A one-dimensional cluster A₂B₂C with contact forces

The real line holds two bosons A of mass 1, two bosons B of mass 2 and one particle C of mass 1. H = Σpᵢ²/2mᵢ + Σgᵢⱼδ(xᵢ − xⱼ) over ten pairs (ħ = 1), where g(AA) = 1, g(AB) = −1, g(AC) = −4, g(BB) = −4 and g(BC) = −2. Is A₂B₂C stable, and where is the bottom E of its spectrum?

Decimal bounds, including those on the margin of stability, are rounded outwards (lower ones down, upper ones up). Percentages come from the printed bounds.

A pair of reduced mass μ has the cusp exp(−κ|x|), with κ = −μg: κ(AA) = −1 × 1/2 = −1/2, κ(AB) = 1 × 2/3 = 2/3, κ(AC) = 4 × 1/2 = 2, κ(BB) = 4 × 1 = 4 and κ(BC) = 2 × 2/3 = 4/3. So AB is bound at −½ × 2/3 × 1 = −1/3, AC is bound at −½ × 2 × 4 = −4, B₂ is bound at −½ × 4 × 4 = −8 and BC is bound at −½ × 4/3 × 2 = −4/3.

Hall–Post: the internal kinetic energy is the sum of the pairs' relative ones with weights (mᵢ + mⱼ)/7, and each weight divides that pair's energy. Dropping the AA repulsion leaves E ≥ −4 × (1/3)/(3/7) − 2 × 4/(2/7) − 8/(4/7) − 2 × (4/3)/(3/7) = −154/3 ≥ −51.3334.

Barta: E is at least the least Hψ/ψ of any positive ψ. The product ψ of the ten cusps cancels every δ, and decays in each gap at the rate a = Σκ of the pairs spanning it. With vᵢ = −∂ᵢ ln ψ/mᵢ, the 16 orderings up to reflection have
ordering | a | v | Hψ/ψ = −Σ½mv² | probability
AABBC | 17/6, 20/3, 32/3, 20/3 | −17/6, −23/6, −2, 2, 20/3 | −499/12 | 0.0503
AABCB | 17/6, 20/3, 32/3, 20/3 | −17/6, −23/6, −2, 4, 10/3 | −1241/36 | 0.0503
AACBB | 17/6, 20/3, 16/3, 20/3 | −17/6, −23/6, 4/3, −2/3, 10/3 | −857/36 | 0.1005
ABABC | 17/6, 49/6, 32/3, 20/3 | −17/6, −8/3, −5/2, 2, 20/3 | −1457/36 | 0.0410
ABACB | 17/6, 49/6, 32/3, 20/3 | −17/6, −8/3, −5/2, 4, 10/3 | −1201/36 | 0.0410
ABBAC | 17/6, 49/6, 11/2, 20/3 | −17/6, −8/3, 4/3, −7/6, 20/3 | −1289/36 | 0.0796
ABBCA | 17/6, 49/6, 11/2, 17/6 | −17/6, −8/3, 4/3, 8/3, 17/6 | −737/36 | 0.1873
ABCAB | 17/6, 49/6, 49/6, 20/3 | −17/6, −8/3, 0, 3/2, 10/3 | −841/36 | 0.0536
ABCBA | 17/6, 49/6, 49/6, 17/6 | −17/6, −8/3, 0, 8/3, 17/6 | −89/4 | 0.0631
ACABB | 17/6, 11/2, 16/3, 20/3 | −17/6, −8/3, 1/6, −2/3, 10/3 | −689/36 | 0.1219
ACBAB | 17/6, 11/2, 49/6, 20/3 | −17/6, −8/3, −4/3, 3/2, 10/3 | −259/12 | 0.0796
BAABC | 20/3, 49/6, 32/3, 20/3 | −10/3, −3/2, −5/2, 2, 20/3 | −499/12 | 0.0174
BAACB | 20/3, 49/6, 32/3, 20/3 | −10/3, −3/2, −5/2, 4, 10/3 | −1241/36 | 0.0174
BABAC | 20/3, 49/6, 11/2, 20/3 | −10/3, −3/2, 4/3, −7/6, 20/3 | −443/12 | 0.0338
BACAB | 20/3, 49/6, 49/6, 20/3 | −10/3, −3/2, 0, 3/2, 10/3 | −881/36 | 0.0114
BBAAC | 20/3, 16/3, 11/2, 20/3 | −10/3, 2/3, −1/6, −7/6, 20/3 | −1241/36 | 0.0518
The least value, in AABBC and BAABC, proves E ≥ −499/12 ≥ −41.5834. The probabilities go as 1/Πa, halved for ABCBA and BACAB with no separate mirror image, and averaging with their unrounded values gives E ≤ −27.2744.

The v need not be a gradient. Squaring ∂ᵢ + mᵢvᵢ proves E ≥ −max Σ½mv² whenever the separation speeds of two neighbours, before and after their exchange, add up to at least −2g: −2 for AA, 2 for AB, 8 for AC, 8 for BB and 4 for BC. The optimum rounds to this, with v reversed and negated in mirror images.
ordering | v | Σ½mv²
AABBC | −2.19, −3.19, −1.93, 2.07, 5.12 | 28.6031
AABCB | −2.52, −3.52, −1.81, 2.59, 3.54 | 28.53215
AACBB | −3.21, −4.21, 0.21, −0.19, 3.81 | 28.58835
ABABC | −2.61, −2.41, −1.67, 1.87, 5.38 | 28.5777
ABACB | −2.95, −2.4, −2.11, 2.96, 3.45 | 28.6206
ABBAC | −2.8, −2.65, 1.35, −0.19, 5.61 | 28.5191
ABBCA | −3.41, −2.88, 1.12, 2.37, 4.57 | 28.61375
ABCAB | −3.53, −2.67, −0.53, 2.4, 3.49 | 28.5599
ABCBA | −3.66, −2.75, 0, 2.75, 3.66 | 28.5206
ACABB | −4.51, −2.94, 0.64, −0.29, 3.71 | 28.54485
ACBAB | −4.4, −2.77, −0.91, 2.02, 3.49 | 28.56485
BAABC | −2.83, −1.03, −2.03, 1.58, 5.56 | 28.553
BAACB | −2.92, −1.47, −2.47, 3.25, 3.27 | 28.63145
BABAC | −3.09, −1.24, 1.07, −0.54, 5.83 | 28.60205
BACAB | −3.42, −2.28, 0, 2.28, 3.42 | 28.5912
BBAAC | −3.36, 0.64, 0.33, −0.67, 5.76 | 28.5669
In ABBCA, for instance, AB has 0.53 + 1.47 = 2 with BABCA, BB has 2 × 4 = 8, BC has 1.25 + 2.75 = 4 with ABCBA and CA has 2.2 + 5.8 = 8 with ABBAC. Hence E ≥ −28.63145.

For an upper bound, let the rate in a gap depend freely on the two groups that it separates: a = 3.4 for A–AB₂C, 6.9 for B–A₂BC, 5.9 for C–A₂B₂, 6.8 for A₂–B₂C, 8.6 for AB–ABC, 6.1 for AC–AB₂, 6.2 for B₂–A₂C and 10.2 for BC–A₂B.
ordering | probability | v | Σ½mv² | contacts Σga
AABBC | 0.0661 | −3.4, −3.4, −1.7, 2.15, 5.9 | 36.48 | 3.4 − 6.8 − 40.8 − 11.8 = −56
AABCB | 0.0565 | −3.4, −3.4, −1.7, 3.3, 3.45 | 31.80 | 3.4 − 6.8 − 20.4 − 13.8 = −37.6
AACBB | 0.0929 | −3.4, −3.4, 0.6, −0.35, 3.45 | 23.77 | 3.4 − 27.2 − 12.4 − 27.6 = −63.8
ABABC | 0.0522 | −3.4, −2.6, −1.6, 2.15, 5.9 | 35.85 | −3.4 − 8.6 − 10.2 − 11.8 = −34
ABACB | 0.0447 | −3.4, −2.6, −1.6, 3.3, 3.45 | 31.17 | −3.4 − 8.6 − 40.8 − 13.8 = −66.6
ABBAC | 0.0874 | −3.4, −2.6, 1.25, 0.2, 5.9 | 31.53 | −3.4 − 34.4 − 6.1 − 23.6 = −67.5
ABBCA | 0.1516 | −3.4, −2.6, 1.25, 2.7, 3.4 | 23.53 | −3.4 − 34.4 − 12.2 − 13.6 = −63.6
ABCAB | 0.0530 | −3.4, −2.6, 0, 1.7, 3.45 | 25.89 | −3.4 − 17.2 − 34.4 − 6.9 = −61.9
ABCBA | 0.0538 | −3.4, −2.6, 0, 2.6, 3.4 | 25.08 | −3.4 − 17.2 − 17.2 − 3.4 = −41.2
ACABB | 0.1036 | −3.4, −2.7, −0.1, −0.35, 3.45 | 21.46 | −13.6 − 24.4 − 6.2 − 27.6 = −71.8
ACBAB | 0.0747 | −3.4, −2.7, −1.25, 1.7, 3.45 | 24.34 | −13.6 − 12.2 − 8.6 − 6.9 = −41.3
BAABC | 0.0257 | −3.45, −1.7, −1.6, 2.15, 5.9 | 36.66 | −6.9 + 8.6 − 10.2 − 11.8 = −20.3
BAACB | 0.0220 | −3.45, −1.7, −1.6, 3.3, 3.45 | 31.98 | −6.9 + 8.6 − 40.8 − 13.8 = −52.9
BABAC | 0.0430 | −3.45, −1.7, 1.25, 0.2, 5.9 | 32.34 | −6.9 − 8.6 − 6.1 − 23.6 = −45.2
BACAB | 0.0131 | −3.45, −1.7, 0, 1.7, 3.45 | 26.70 | −6.9 − 34.4 − 34.4 − 6.9 = −82.6
BBAAC | 0.0597 | −3.45, 0.35, 0.1, 0.2, 5.9 | 29.46 | −27.6 − 6.2 + 6.1 − 23.6 = −51.3
The unrounded entries give E ≤ −27.9280, and sums of 3, 8 and 24 such functions, with identical particles told apart and then symmetrized, give −28.0497, −28.1221 and −28.1696 (2.4 s).

Against E ≤ −28.1696, relative gaps are 82% for Hall–Post, 48% for Barta and 1.4% for the unrounded v, whose bound is −28.5726 (30 ms). Dropping the AA repulsion lowers that to −30.043. Uncertified, the optimum's multipliers (and the trial state) give probability 0.129 (0.143) to ABBCA, 0.083 (0.096) to ACABB and 0.105 (0.095) to ABBAC, the trial state's three likeliest orderings, while ⟨δ⟩ is 1.32 (1.45) for AA, 2.08 (2.14) for AB, 2.58 (2.50) for AC, 4.51 (4.49) for BB and 2.88 (2.81) for BC.

The same bound on the fragments gives thresholds of at least −21.1205 for A + AB₂C, at least −15.6951 for B₂ + A₂C, at least −13.3509 for AC + AB₂, at least −12.8133 for A₂ + B₂C, at least −12.0664 for B + A₂BC, at least −10.1767 for C + A₂B₂, at least −7.2692 for AB + ABC and at least −1.8693 for BC + A₂B. So A₂B₂C is stable, by at least 7.0491, or about 25% of |E|.